Saturation field of competing exchange on a bond-depleted body-centred cubic lattice, J = (−1, 1, 1)

Spins 1/2 sit on an infinite body-centred cubic lattice with 2/5 of its bonds removed. Its 3D cell has five sites (A1 to A4, B), and A2(1,0,0) is A2 shifted by (1,0,0) cells. Each cell's twelve bonds form three symmetry classes:
class 1, J₁ = −1: A1–A2, A1–A3, A2–A4, A3–A4 (making squares)
class 2, J₂ = 1: A1–A2(1,0,0), A1–A3(1,0,0), A2–A4(−1,0,0), A3–A4(−1,0,0) (making squares)
class 3, J₃ = 1: A1–B(1,0,−1), A2–B, A3–B(−1,1,−1), A4–B(1,1,0) (making four-arm stars)
H = Σ J Sᵢ·Sⱼ − h Σ Sᶻᵢ counts each bond once, with ħ = 1. Bound h*, the least h at which the fully polarized state is a ground state.

Bounds are rounded outwards (lower ones down, upper ones up). Gaps and percentages come from the printed bounds.

Let p₁, p₂, p₃ average the singlet projector Π = 1/4 − S·S by class, and n average ν = 1/2 − Sᶻ. A cell's energy exceeds the polarized state's by 4p₁ − 4p₂ − 4p₃ + 5hn. Since 0 ≤ Πᵢⱼ ≤ νᵢ + νⱼ, and the antiferromagnetic couplings sum to 3 at A1 and 4 at B, h* ≤ 4.

Give a magnon, or one flipped spin, the amplitudes u = 6, 3, 7, 6, 9 on A1, A2, A3, A4, B, changing sign with each step along the first axis. A bond's Π is then (Δu)²/2, and by class Σ(Δu)² is 2 × 1² + 2 × 3² = 20, 2 × 9² + 2 × 13² = 500 and 6² + 2 × 15² + 16² = 742. So h* ≥ (−20 + 500 + 742)/(2 × 211) = 611/211 > 2.895.

Each of these optimized states lies below the polarized one for h under its entry, by interval arithmetic.
state | h* ≥
one magnon, with Bloch phases (144°, −108°, 108°) per cell | 3.132
15 unentangled spins, repeated by (2,0,1) (1,1,0) (1,0,−1), with n = 0.06 | 2.909
one 15-site cluster, repeated by (2,0,1) (1,1,0) (1,0,−1), with n = 0.07 | 2.911
one 15-site cluster joined by three 4-site and one 3-site gate, repeated by (2,0,1) (1,1,0) (1,0,−1), with n = 0.09 | 2.917
A search for compact bound states of two, three or four magnons found none that beats one magnon.

Spread the coefficients of 4p₁ − 4p₂ − 4p₃ + 5hn over a cluster to make an operator W, perhaps with added terms whose weights cancel over equivalent places. If W ≥ 0, then summing its symmetry copies shows that no state lies below the polarized one, so h* ≤ h. Here are five of 47 clusters tried with tuned weights, each the best trade-off of bound and simplicity in its size range:
I, a class-2 bond with two of its eight neighbours: A1, A2(1,0,0), A1(1,0,0), B(1,0,−1)
II, a square with three of its ten neighbours: A1, A2, A4, A3(1,0,0), A2(1,0,0), A3, B
III, a class-2 square with six of its eight neighbours: A1, A2(1,0,0), A4, A3(1,0,0), A1(1,0,0), A2, A3, A4(1,0,0), B(0,1,−1), B(1,0,0)
IV, a class-1 square with its eight neighbours: A1, A2, A4, A3, A1(−1,0,0), A2(1,0,0), A3(1,0,0), A4(−1,0,0), B, B(1,1,0), B(1,0,−1), B(−1,1,−1)
V, B with its four neighbours and eight further sites: B, A2, A1(−1,0,1), A4(−1,−1,0), A3(1,−1,1), A2(0,0,1), A3(0,−1,0), A4(−1,0,0), A1(0,−1,1), A4, A2(−1,0,1), A3(−1,−1,0), A1(1,−1,1)
The table has the best h at which a search by Newton's method certified each, to 0.001, with the number of free weights in brackets.
cluster | sites | equal weights | tuned weights | added pair terms | added three-site terms | gap relative to 3.132 | seconds
I | 4 | 4.655 | 3.281 (2) | none free | none free | 4.8% | 0.5
II | 7 | 4.367 | 3.281 (11) | 3.281 (31) | 3.281 (79) | 4.8% | 0.6
III | 10 | 5.323 | 3.281 (7) | 3.281 (27) | 3.281 (87) | 4.8% | 1
IV | 12 | 3.619 | 3.281 (2) | 3.281 (6) | not run | 4.8% | 3
V | 13 | 4.147 | 3.281 (2) | 3.281 (6) | not run | 4.8% | 6

At h = 3.29, number the sites of I from 1 to 4 and share out these weights evenly:
Π, class 1, total 4: 4 over 2–3
Π, class 2, total −4: −4 over 1–2
Π, class 3, total −4: −4 over 1–4
ν, A sites, total 13.16: 9.16 over 1; 4 over 2; 0 over 3
ν, B sites, total 3.29: 3.29 over 4
With 1 to 4 flipped spins, W's lowest levels are 0.011, 0.70, 2.4, 16. Interval Cholesky factorization proves W ≥ 0.010 outside the polarized state, where it vanishes, so h* ≤ 3.29. The table's 3.281 comes from a separate certificate at that h, with the weights tuned to seven decimals.

The best upper bound is the table's entry for I with tuned weights, whose certificate isn't printed. So 3.132 ≤ h* ≤ 3.281. Cluster I closes 83% of the distance from 4 to 3.132. No state tried beats the single magnon's 3.132, but the bounds leave room for one.